Freezing one spin at a time: a lower bound for an acyclic C₁₄H₁₆ dication in the Hubbard model

The neutral parent is C₁₄H₁₆, with the SMILES C=CC=CC=CC=CC(C=C)=CC=C. Its 14 carbons, numbered in that order, have one π orbital each, and the 13 bonds are 1–2–…–11, 12–13–14 and 9–12. The Hamiltonian is H = −t Σ hᵢⱼ + U Σ nᵢ↑nᵢ↓, where hᵢⱼ = Σσ (c†ᵢσ cⱼσ + h.c.) hops along a bond. Here t = 1 and U = 6, so energies are in units of t.

We bound E₀, the lowest energy of this finite lattice model with 12 π electrons, from below using only 14×14 matrices.

Bounds are rounded outwards (lower ones down, upper ones up), unless marked “about”. Gaps and percentages come from the printed numbers.

The Hückel levels are ±2.075, ±1.842, ±1.506, ±1.280, ±1, ±0.583 and ±0.233, so 12 free electrons close a shell below a gap of 0.350. Minimizing the one-body part and the interaction separately gives about −16.57. From above, the best determinant found, with Sᶻ = 1, gives −6.023 and a matrix-product state of bond dimension 200 gives E₀ ≤ −8.282, a correlation energy of 2.259.

Every multiplet has a state with six electrons of each spin. Write H = H↑ + H↓, where H↑ has the up spins' one-body terms and half of the interaction. The down electrons don't move in H↑ (a Falicov–Kimball model), so its minimum is found by freezing them on six atoms, raising those by 3, and filling the lowest six levels. H↓ has the same minimum. There are 3,003 patterns, and all were bounded in interval arithmetic in 0.3 s. These are the lowest eight and the highest two. A bond is cut if just one of its ends holds a frozen electron.

frozen on | equivalent patterns | bonds cut | moving electrons there | energy ≥
{1, 3, 7, 11, 12, 14} | 1 | 9 | 0.49 | −4.8755
{1, 5, 7, 11, 12, 14} | 1 | 9 | 0.49 | −4.8674
{1, 3, 5, 11, 12, 14} | 1 | 9 | 0.51 | −4.8666
{1, 3, 5, 11, 13, 14} | 1 | 7 | 0.44 | −4.8312
{1, 8, 10, 11, 12, 14} | 1 | 7 | 0.42 | −4.8306
{1, 3, 7, 11, 13, 14} | 1 | 7 | 0.43 | −4.8302
{1, 5, 7, 11, 13, 14} | 1 | 7 | 0.42 | −4.8192
{1, 3, 10, 11, 12, 14} | 1 | 7 | 0.44 | −4.8174
{3, 4, 5, 8, 9, 12} | 1 | 5 | 0.60 | −3.5003
{3, 4, 5, 6, 9, 12} | 1 | 5 | 0.55 | −3.4849

With {1, 3, 7, 11, 12, 14} frozen, the filled levels are −1.674, −1.525, −0.653, −0.551, −0.367 and −0.106, and the next is 0.968. Before rounding, the filled levels add up to the table's first energy, so E₀ ≥ 2×(−4.8755) = −9.7510. That closes 82% of the distance from −16.57 to the upper bound and leaves 65% of the correlation energy.

Nothing yet makes the frozen and the moving electrons share one density, as the two spins do at Sᶻ = 0 in any multiplet. Adding Σ wᵢ(nᵢ↑ − nᵢ↓) to H↑ and subtracting it from H↓ leaves H unchanged, and keeps the halves mirror images. A moving electron now pays wᵢ and a frozen one −wᵢ. The table gives densities per spin and atom for the pattern above, each rounded on its own, and tuned values of w, with w₁ = 0.

atom | frozen | moving | trial state | w
1 | 1 | 0.07 | 0.46 | 0
2 | 0 | 0.86 | 0.44 | 0.12
3 | 1 | 0.11 | 0.40 | 0.09
4 | 0 | 0.72 | 0.41 | 0.09
5 | 0 | 0.46 | 0.40 | 0.09
6 | 0 | 0.72 | 0.42 | 0.09
7 | 1 | 0.10 | 0.43 | 0.1
8 | 0 | 0.70 | 0.41 | 0.08
9 | 0 | 0.48 | 0.39 | 0.17
10 | 0 | 0.71 | 0.46 | 0.1
11 | 1 | 0.06 | 0.47 | 0
12 | 1 | 0.09 | 0.40 | 0.08
13 | 0 | 0.85 | 0.44 | 0.11
14 | 1 | 0.07 | 0.46 | 0

lowest patterns now | bonds cut | filled levels' sum ≥ | Σw over the pattern | energy ≥
{1, 2, 4, 6, 7, 9} | 8 | −4.0166 | 0.57 | −4.5866
{6, 7, 9, 11, 12, 14} | 7 | −4.1465 | 0.44 | −4.5865
{1, 2, 6, 7, 9, 10} | 6 | −4.0056 | 0.58 | −4.5856
{1, 2, 4, 5, 7, 9} | 8 | −4.0146 | 0.57 | −4.5846
{1, 2, 4, 5, 9, 10} | 6 | −4.0142 | 0.57 | −4.5842
{6, 7, 9, 10, 13, 14} | 6 | −4.0135 | 0.57 | −4.5835

So E₀ ≥ 2×(−4.5866) = −9.1732, and the gap shrinks by 39%, to 39% of the correlation energy. For other U and electron numbers N the same steps give:

U | N | a lowest pattern at w = 0 | bonds cut | E₀ ≥ | with tuned w | E₀ ≤ (determinant)
−4 | 12 | {2, 4, 6, 8, 10, 13} | 12 | −32.515 | −32.191 | −29.765
0.5 | 12 | {1, 3, 5, 8, 12, 14} | 10 | −15.519 | −15.377 | −15.270
2 | 12 | {1, 3, 5, 11, 12, 14} | 9 | −13.051 | −12.662 | −11.422
4 | 12 | {1, 3, 5, 11, 12, 14} | 9 | −11.001 | −10.429 | −7.757
8 | 12 | {1, 3, 7, 11, 13, 14} | 7 | −8.968 | −8.434 | −5.188
16 | 12 | {1, 3, 4, 11, 13, 14} | 5 | −7.783 | −7.290 | −4.251
6 | 10 | {1, 2, 10, 11, 14} | 3 | −11.657 | −10.955 | −7.521
6 | 14 | {1, 3, 5, 7, 9, 11, 13} | 13 | −6.928 | −6.928 | −4.213